A ±J spin glass on the triangular lattice, repeating every 20 sites

The infinite triangular lattice consists of the integer points (x, y), with metric R² = x² + xy + y². Spins σ = ±1 have H = −Σ J σσ′, with bonds on the pairs at R² = 1. The couplings have periods (5,0) and (0,4). Counting x from 0 along each row, the rows y = 0 to 3 of a cell are abcde, fghij, klmno, pqrst. Two letters name a bond, which may cross into the next cell. Unless listed, J = 1.

Sample 1: J = −1 on ap, aq, bf, bq, dh, dt, hi, jn, jo, kt, lm, lp, mn, nr, ns, ot.
Sample 2: J = −1 on ab, ae, af, aj, bf, bq, br, cd, cg, cr, cs, dh, di, ds, ej, et, fk, fo, gh, hi, ij, ko, kt, lm, mr, pq, qr, rs, st.
Sample 3: J = −1 on cs, ej, hl, lm, pq.
Sample 4: J = −1 on ab, af, aj, bg, cd, dh, ds, ep, gh, im, jo, ko, kt, lm, lq, os, pq, st.

Bound each sample's ground-state energy per cell, E₀, over all configurations of the infinite lattice.

Per cell, E = −S + 2W, where S is the sum of the strengths |J|, and W is that sum over the broken (positive) terms. A loop with a negative product of J is frustrated: it must break a bond. If such loops are weighted so that those through each term add to at most its strength, their total weight is at most W. Those tried here repeat no letter, and loops must close in the infinite lattice.

Sample 1 has S = 60. Its shortest candidates have 3 terms (abf, aep, bfg, bqr, cdh, det, dst, fjo, him, hlm, ijn, imn, klp, kpt, lmq, lpq, nos, ost), and the best weights give W ≥ 11. Breaking ae, bf, bq, cd, dt, fj, hm, in, kp, lq, os in every cell would pay for these, but gives afoj no break. Allowing up to 4, 5 terms (50, 114 candidates) gives 13, 14.
The certificate puts weight 1 on aep, bfg, det, hlm, imn, kpt, lpq, ost, bcrq, chds, fjno, afkoj, abrmq, cdihg. So E₀ ≥ −60 + 2·14 = −32.
Setting σ = −1 only on a, b, c, f, g, h, k, l, n, o breaks ae, aj, bf, br, cd, cr, cs, dt, fj, hm, in, kp, lq, os, so W = 14 and E₀ = −32. The shortest loops proved 79% of W. A ground state can break terms with spare strength only at zero density, and here these are ei, ej, gk, gl, ij, kl, nr, ns, rs.

Sample 2 has S = 60. Its shortest candidates have 3 terms (abf, aej, aep, apq, bcg, bfg, bqr, cds, crs, dei, det, dhi, ept, fgk, fjo, fko, ghl, him, hlm, ijn, kpt, lmq, lpq, mnr, nrs, ost), and the best weights give W ≥ 16. Breaking ab, ae, aq, bc, bq, cs, de, fg, fo, hi, hl, ij, lq, nr, os, pt in every cell would pay for these, but gives bgcr no break. Allowing up to 4, 5 terms (62, 114 candidates) gives 33/2, 17.
The certificate puts weight 1 on apq, abf, aej, bqr, bcg, crs, dei, ept, fgk, fjo, ghl, him, ijn, lmq, mnr, dsot, konst. So E₀ ≥ −60 + 2·17 = −26.
Setting σ = +1 only on d, f, g, j, r, t breaks ab, ae, bg, bq, cs, de, gk, gl, hi, jn, jo, ko, lm, nr, ot, pq, pt, so W = 17 and E₀ = −26. The shortest loops proved 94% of W. Strength is spare on cd, ch, dh, kl, kp, lp.

Sample 3 has S = 60. Its shortest candidates have 3 terms (aej, apq, cds, crs, eij, ghl, lmq, lpq), and the best weights give W ≥ 5.
The certificate puts weight 1 on apq, aej, crs, ghl, lmq. So E₀ ≥ −60 + 2·5 = −50.
Setting σ = +1 on the whole cell breaks cs, ej, hl, lm, pq, so W = 5 and E₀ = −50.

Sample 4 has S = 60. Its shortest candidates have 3 terms (abq, aej, aep, apq, bcg, bfg, cgh, dhi, ept, fjo, fko, ghl, him, hlm, imn, jno, kpt, nos), and the best weights give W ≥ 10.
The certificate puts weight 1 on abq, aej, bfg, cgh, dhi, ept, fjo, hlm, imn, nos. So E₀ ≥ −60 + 2·10 = −40.
Setting σ = −1 only on b, c, f, g, h, k, l, o, p, t, and reversing all spins with each step of (5,0) or (0,4), breaks ae, aq, bg, fo, gh, hi, hm, im, no, pt, so W = 10 and E₀ = −40.

All this took 0.4 s, with the cell's loops already listed.